Moment hierarchy for the spin-1/2 Heisenberg model on the pendant-spin body-centred cubic lattice, J = (1, 1)

Spins 1/2 sit on the infinite body-centred cubic lattice with one extra site hanging from every site. Its 3D cell has two sites (A, B), and A(1,0,0) is A shifted by (1,0,0) cells. Each cell's five bonds form two symmetry classes:
class 1, J₁ = 1: A–A(1,0,0), A–A(0,1,0), A–A(0,0,1), A–A(1,1,1) (making a connected net)
class 2, J₂ = 1: A–B (to the pendant sites, making dimers)
H = Σ J Sᵢ·Sⱼ counts each bond once, with ħ = 1. Bound the ground-state energy per site, e.

Bounds and proved ranges are rounded outwards (lower ends down, upper ends up), and a tiny safety margin can shift even round values. Gaps and percentages come from the printed numbers.

Let c₁, c₂ be the means of ⟨S·S⟩ over each class. Then e = 2c₁ + 0.5 c₂. Squares give a first bound. Their four-spin terms cancel by S×S = iS, and an unbonded pair is given its extreme S·S.
Let S be A's spin, and L₁ the sum over A(1,0,0), A(−1,0,0), A(0,1,0), A(0,−1,0), A(0,0,1), A(0,0,−1), A(1,1,1), A(−1,−1,−1) and L₂ the spin of B. For U = −2.89 S − 0.22 L₁ − 0.5 L₂ + iS×(0.45 L₁ + L₂) and V = 1.44 + S·(0.45 L₁ + L₂),
  0 ≤ U†·U + V² = 8.337675 + 4.7681 S·L₁ + 9.55 S·L₂ + 0.200275 L₁² + 0.895 L₁·L₂ + L₂².
On average S·L₁ = 8c₁, S·L₂ = c₂, L₁² ≤ 20, L₁·L₂ ≤ 2 and L₂² = 0.75, so 38.1448 c₁ + 9.55 c₂ ≥ −14.883175.
Multiplying by 0.05243 gives e ≥ −0.78033 + R, with the remainder R = 0.00007 c₁ − 0.00071 c₂ (rounded away from zero). Since c₁ ≥ −3/4 and c₂ ≤ 1/4, R ≥ −0.00023. So e ≥ −0.7806.

Any state bounds e from above. These repeat a unit along the given cell vectors, perhaps with commuting or disjoint gates on top, so that interval arithmetic can evaluate them on the infinite lattice.
optimized unit | repeated by | e ≤
four unentangled spins | (1,1,0) (1,0,1) (0,1,1) | −0.625 + 10⁻⁶
four spins with 10 commuting gates exp(−iθSᶻSᶻ), one a bond, in local axes | (1,1,0) (1,0,1) (0,1,1) | −0.7127
one 16-site cluster | (2,2,2) (1,0,−1) (0,2,0) | −0.6814
one 16-site cluster joined by two 4-site gates | (2,2,2) (1,0,−1) (0,2,0) | −0.6969

The matrix ⟨P†Q⟩ over any list of operators is positive semidefinite in every state. A ground state averaged over symmetries keeps its energy, so entries can be equated under translations and 48 point operations, and many vanish or coincide by spin symmetries and time reversal. Optimizing over the remaining entries, or moments, is a semidefinite program, whose dual certificate is verified in interval arithmetic. Lists are centred on A and B, with 1 included, and reach is the sum of an operator's sites' distances from the centre, in bonds. For example, with A, A(1,0,0), B as sites 0 to 2, the matrix's real part, summed over components, includes
P \ Q | S₀ | S₁ | S₂ | iS₀×S₁ | iS₀×S₂
S₀ | 3/4 | c₁ | c₂ | −c₁ | −c₂
S₁ | c₁ | 3/4 | ⟨S₁·S₂⟩ | c₁ | 0
S₂ | c₂ | ⟨S₁·S₂⟩ | 3/4 | 0 | c₂
iS₀×S₁ | −c₁ | c₁ | 0 | 3/8 − (1/2)c₁ | (1/2)⟨S₁·S₂⟩
iS₀×S₂ | −c₂ | 0 | c₂ | (1/2)⟨S₁·S₂⟩ | 3/8 − (1/2)c₂

rung | operators added (how many at each centre) | moments | e ≥ | relative gap to −0.7127 | uncertified c₁, c₂ | seconds
1 | Sᵢ to reach 1 (10+2) | 6 | −1.8751 | 163% | −0.750, −0.750 | <0.1
2 | Sᵢ to reach 2 (44+10) | 25 | −1.8751 | 163% | −0.750, −0.750 | <0.1
3 | Sᵢ·Sⱼ on bonds to reach 3 (73+9) | 66 | −1.1606 | 63% | −0.453, −0.511 | <0.1
4 | Sᵢ×Sⱼ on bonds to reach 1 (9+1) | 66 | −0.7938 | 11% | −0.300, −0.385 | <0.1
5 | rank-2 SᵢSⱼ on bonds to reach 3 (73+9) | 146 | −0.7938 | 11% | −0.300, −0.385 | 0.2
6 | products of spins two steps apart to reach 2 (210+24) | 492 | −0.7472 | 4.8% | −0.280, −0.374 | 1
7 | three-spin products to reach 2 (144+0) | 492 | −0.7470 | 4.8% | −0.280, −0.373 | 3
8 | Sᵢ·Sⱼ on bonds to reach 5 (251+73); Sᵢ×Sⱼ on bonds to reach 3 (73+9); rank-2 SᵢSⱼ on bonds to reach 5 (251+73); three-spin products to reach 3 (400+32) | 1323 | −0.7350 | 3.1% | −0.276, −0.367 | 30
Rank 2 is the symmetric traceless part of the tensor product, and pairs two steps apart get all three products. Three-spin products live on connected triples, as Sᵢ(Sⱼ·Sₖ) and Sᵢ·(Sⱼ×Sₖ). The levels of a nine-arm star require 8c₁ + c₂ ≥ −2.75, but rungs 1, 2, 3, 4 and 5 have −6.750, −6.750, −4.135, −2.785 and −2.785. Rung 6 has −2.614.

Starting from rung 7's −0.7470, each group of operators is either dropped or extended by one shell, and the extensions' gains were used to choose rung 8:
operators | e ≥ if dropped | next reach (how many) | moments | e ≥ if extended
Sᵢ | −0.7472 | 3 (126+44) | 663 | −0.7361
Sᵢ·Sⱼ on bonds | −0.7471 | 5 (251+73) | 773 | −0.7467
Sᵢ×Sⱼ on bonds | −0.7470 | 3 (73+9) | 492 | −0.7367
rank-2 SᵢSⱼ on bonds | −0.7470 | 5 (251+73) | 1323 | −0.7470
products of spins two steps apart | −0.7726 | not run | – | –
three-spin products | −0.7472 | 3 (400+32) | 492 | −0.7368
Dropping products of spins two steps apart costs most, 0.0256 or 75% of that rung's gap. Of the extensions that were run, that of Sᵢ gains most, 0.0109 or 32% of that rung's gap. Adding Sᵢ·Sⱼ on bonds gained 0.7145 at first, but only 0.0001 of that is lost by dropping them now.

Rung 8 raises the −0.7806 worked out above to −0.7350, with a separate certificate that isn't printed. So −0.7350 ≤ e ≤ −0.7127, which is 0.0877 to 0.1100 below the unentangled state's −0.625. Quantum Monte Carlo on 1024 sites at temperature 1/40 gives an uncertified −0.7204 ± 0.0001, 65% of the way from the lower bound to the upper. Minimizing and maximizing a mean under rung 7 and e ≤ −0.7127 bounds it too.
symmetry-averaged mean | rung 8, uncertified | best trial state | proved range
c₁ | −0.276 | −0.268 | −0.300 to −0.228
c₂ | −0.367 | −0.353 | −0.511 to −0.226
S·S on A–A(1,1,0) (2 steps) | 0.223 | not run | ≥ 0.154
S·S on A–B(1,0,0) (2 steps) | 0.233 | not run | ≥ 0.143
S·S on A–B(1,1,0) (3 steps) | −0.234 | not run | −0.337 to −0.027
S·S on A–A(2,1,0) (3 steps) | −0.217 | not run | −0.284 to −0.083

At other values of the spin S, rung 7 and a state with commuting gates, its repeating unit and angles chosen afresh for each row, give these bounds, beside the rung's uncertified means, all divided by S²:
S | e/S² ≥ | e/S² ≤ | relative gap | c₁ | c₂ | S·S on A–A(1,1,0)
1 | −2.7286 | −2.6679 | 2.3% | −1.06 | −1.21 | 0.96
3/2 | −2.6469 | −2.6103 | 1.4% | −1.04 | −1.13 | 0.97
2 | −2.6077 | −2.5822 | 0.99% | −1.03 | −1.10 | 0.98
5/2 | −2.5850 | −2.5655 | 0.76% | −1.02 | −1.08 | 0.98
3 | −2.5701 | −2.5544 | 0.61% | −1.02 | −1.06 | 0.98